Order of two Bloch levels at A in a hexagonal lattice with space group P6̄

A particle in the infinite continuum has H = −∇² + V, with

V = −0.3 C₁ − 0.3 C₂ + 0.2 C₃
C₁ = sin x − sin y − sin(x − y)
C₂ = cos z
C₃ = [sin(2x − y) − sin(x − 2y) − sin(x + y)] cos z

The coordinates are the phases bᵢ·r of the cell's reciprocal basis, so ∇² = ∂x² + ∂x∂y + ∂y² + 1.5∂z², with energies in units of ħ²b₁²/2m. Reciprocal vectors G = (h, j, l) have integer entries, and |G|² = h² + hj + j² + 1.5l².

At Bloch vector k = (0, 0, 1/2), sector A is odd under (x, y, z) → (−x + y, −x, −z). Sector B is even under (−x + y, −x, −z). Bound their lowest levels, E_A and E_B, and Δ = E_B − E_A.

Bounds are rounded outwards (lower ones down, upper ones up), and each term in a sum's upper bound is rounded up. Percentages, and bounds on Δ for this V, come from the printed numbers.

Term by term V ≥ −(0.3×3 + 0.3×1 + 0.2×3) = −1.8, and subdividing the cell proves V ≥ v = −1.08.

Sector A has symmetrized waves of kinetic energy 0.375, 1.375, 1.375, …, of which five are needed.

function | kinetic energy t | mean square
f₁ = sin(z/2) | 0.375 | 1/2
f₂ = [sin x − sin y − sin(x − y)] sin(z/2) | 1.375 | 3/4
f₃ = [sin(2x − y) − sin(x − 2y) − sin(x + y)] sin(z/2) | 3.375 | 3/4
f₄ = sin(3z/2) | 3.375 | 1/2
f₅ = [sin(2x − y) − sin(x − 2y) − sin(x + y)] sin(3z/2) | 6.375 | 3/4

C₁f₁ = f₂
C₂f₁ = −(1/2) f₁ + (1/2) f₄
C₃f₁ = −(1/2) f₃ + (1/2) f₅
Vf₁ = 0.15 f₁ − 0.3 f₂ − 0.1 f₃ − 0.15 f₄ + 0.1 f₅

So f₁ has energy θ = 0.375 + 0.15 = 0.525, and squared couplings (after normalization) w₂ = 0.3²×(3/2) = 0.135, w₃ = 0.1²×(3/2) = 0.015, w₄ = 0.15² = 0.0225 and w₅ = 0.1²×(3/2) = 0.015. W = V − v is nonnegative with mean 1.23 in f₁, so Cauchy–Schwarz gives W ≥ |Wf₁⟩⟨Wf₁|/⟨f₁, Wf₁⟩ (Aronszajn). This rank-one term lifts the lowest level of −∇² + v from −0.705 to at least E, for any E between that and the next level, 0.295, at which Σ w/(t + v − E) ≤ 1.23²/(E + 0.705) − 1.23. At E = 0.08 the left side is 0.135/0.215 + 0.0375/2.215 + 0.015/5.215 ≤ 0.628 + 0.017 + 0.003 = 0.648 and the right is at least 0.697, so E_A ≥ 0.08. V averages 0.15 in f₂, so f₁ + u f₂ has energy (0.525 − 0.9 u + 2.2875 u²)/(1 + 1.5 u²), and u = 0.27 gives E_A ≤ 0.41.

Sector B starts at t = 0.375, 1.375, 1.375, …, of which five are needed.

function | t | mean square
g₁ = cos(z/2) | 0.375 | 1/2
g₂ = [sin x − sin y − sin(x − y)] cos(z/2) | 1.375 | 3/4
g₃ = [sin(2x − y) − sin(x − 2y) − sin(x + y)] cos(z/2) | 3.375 | 3/4
g₄ = cos(3z/2) | 3.375 | 1/2
g₅ = [sin(2x − y) − sin(x − 2y) − sin(x + y)] cos(3z/2) | 6.375 | 3/4

C₁g₁ = g₂
C₂g₁ = (1/2) g₁ + (1/2) g₄
C₃g₁ = (1/2) g₃ + (1/2) g₅
Vg₁ = −0.15 g₁ − 0.3 g₂ + 0.1 g₃ − 0.15 g₄ + 0.1 g₅

Here θ = 0.375 − 0.15 = 0.225, and w₂ = 0.3²×(3/2) = 0.135, w₃ = 0.1²×(3/2) = 0.015, w₄ = 0.15² = 0.0225 and w₅ = 0.1²×(3/2) = 0.015. Now W has mean 0.93, and E = −0.06 lies between −0.705 and 0.295. The sum is 0.135/0.355 + 0.0375/2.355 + 0.015/5.355 ≤ 0.381 + 0.016 + 0.003 = 0.400, against 0.93²/0.645 − 0.93 ≥ 0.41, so E_B ≥ −0.06. V averages −0.15 in g₂, so g₁ + u g₂ has energy (0.225 − 0.9 u + 1.8375 u²)/(1 + 1.5 u²), and u = 0.27 gives E_B ≤ 0.11.

So far −0.47 ≤ Δ ≤ 0.03, which leaves the order open. Now let P project on a sector's n functions of least kinetic energy, listed above or not. Ritz's upper bound ignores the rest. Schur's lower bound keeps the couplings to them, but lowers V to −1.08 among them. Aronszajn's lowers W = V + 1.08 ≥ 0 to WP(PWP)⁻¹PW, and also bounds the second level, which Temple's inequality needs.

sector | n | Ritz (upper) | Schur | Aronszajn | Temple | (upper − best lower)/splitting | time
A | 1 | 0.53 | 0.01 | 0.08 | no bound | 150% | 4 ms
A | 3 | 0.397 | 0.369 | 0.370 | 0.322 | 9.0% | 4 ms
A | 10 | 0.3810 | 0.3783 | 0.3784 | 0.3661 | 0.87% | 4 ms
A | 27 | 0.3788363 | 0.3788266 | 0.3788267 | 0.3787131 | 0.0032% | 6 ms
A | 62 | 0.37882758 | 0.37882752 | 0.37882752 | 0.37882638 | 2.0×10⁻⁵% | 13 ms
B | 1 | 0.23 | −0.12 | −0.06 | −2.46 | 97% | 3 ms
B | 3 | 0.097 | 0.072 | 0.073 | 0.023 | 8.0% | 3 ms
B | 10 | 0.0810 | 0.0780 | 0.0780 | 0.0633 | 1.0% | 4 ms
B | 27 | 0.078469 | 0.078458 | 0.078458 | 0.078332 | 0.0037% | 5 ms
B | 62 | 0.07845908 | 0.07845901 | 0.07845901 | 0.07845771 | 2.3×10⁻⁵% | 11 ms

Hence −0.30036857 ≤ Δ ≤ −0.30036844, and B is lower. Among all the levels at this k (uncertified), E_A is band 2 and E_B is band 1.

First-order perturbation theory gives Δ = −0.3. Second order gives 0.525 − 0.135/1 − 0.0375/3 − 0.015/6 ≈ 0.3750 for A, which is provably too low, by about 1.3% of |Δ|. For B it gives 0.225 − 0.135/1 − 0.0375/3 − 0.015/6 ≈ 0.0750, which is provably too low, by about 1.2% of |Δ|.

By Hellmann–Feynman, ⟨C⟩ is a level's slope in that term's amplitude. The means in the converged states are uncertified, and the last column is proved.

term | mean in f₁ | in state A | in g₁ | in state B | Δ without the term
C₁ | 0 | 0.86 | 0 | 0.86 | [−0.301, −0.300]
C₂ | −1/2 | −0.45 | 1/2 | 0.55 | [−0.000001, 0.000001]
C₃ | 0 | −0.06 | 0 | −0.07 | [−0.300, −0.299]